Nucleation of superconductivity in a film in a reversing magnetic field

The linearized Ginzburg–Landau operator H = −∂²/∂x² + (−i∂/∂y − A(x))² acts in the continuum strip, with ψ = 0 at x = 0 and ∂ψ/∂x = 0 at x = 2. The field B = A′ is 1 for 0 < x < 1 and −2 for 1 < x < 2, and A(0) = 0. Enclose E, the bottom of the spectrum.

Bounds are rounded outwards (lower ones down, upper ones up), and the parabolas' minima are rounded down. Gaps come from the printed numbers.

Here A = x and −2x + 3 in turn. For ψ = e^(iky)f(x), the potential for f is (A − k)², with lowest level E(k).

From above, take f = 4x − x² on 0 < x < 2.
x | ∫f² | ∫f′² | ∫Af² | ∫A²f²
0 to 1 | 53/15 | 28/3 | 77/30 | 211/105
1 to 2 | 203/15 | 4/3 | −6/5 | 153/35
The best k is ⟨A⟩ ≈ 0.0801, with energy 0.6250 + 0.3739 − 0.0064, so E ≤ 0.993.

A ranges from −1 to 1, and beyond those k the potential only rises. In between, E(k) − k² is a minimum of functions linear in k, so it's concave and lies above its chords. Fine step potentials bound E(k) at each node:
k | E(k) ≥ | parabola below E back to the last node (rounded) | its minimum
−1 | 1.843 | – | –
0 | 0.983 | k² + 0.1400k + 0.9830 | 0.978 at −0.07
0.2 | 0.999 | k² − 0.1200k + 0.9830 | 0.979 at 0.06
1 | 1.684 | k² − 0.3438k + 1.0278 | 0.999 at 0.2
The weakest stretch, −1 to 0, gives E ≥ 0.978.

Finite elements at k = 0.046 give E ≤ 0.98174. Adding nodes where the bound is weakest, with each E(k) bounded to five places:
nodes | weakest k | lower | gap/max abs(B) | seconds
2 | 0.04 | 0.76 | 0.11 | 0.04
4 | −0.07 | 0.9783 | 0.0017 | 0.07
7 | 0.05 | 0.98159 | 7.5e-5 | 0.1
With 7 nodes, the parabolas stay above the unrounded upper bound outside [0, 0.2], so any minimizing k lies there.

At k = 0.046, ⟨x⟩ ≈ 1.41, ⟨(A − k)²⟩ ≈ 0.362 and E″ ≈ 1.5, and the regions hold 0.1772 and 0.8228 of the state (uncertified).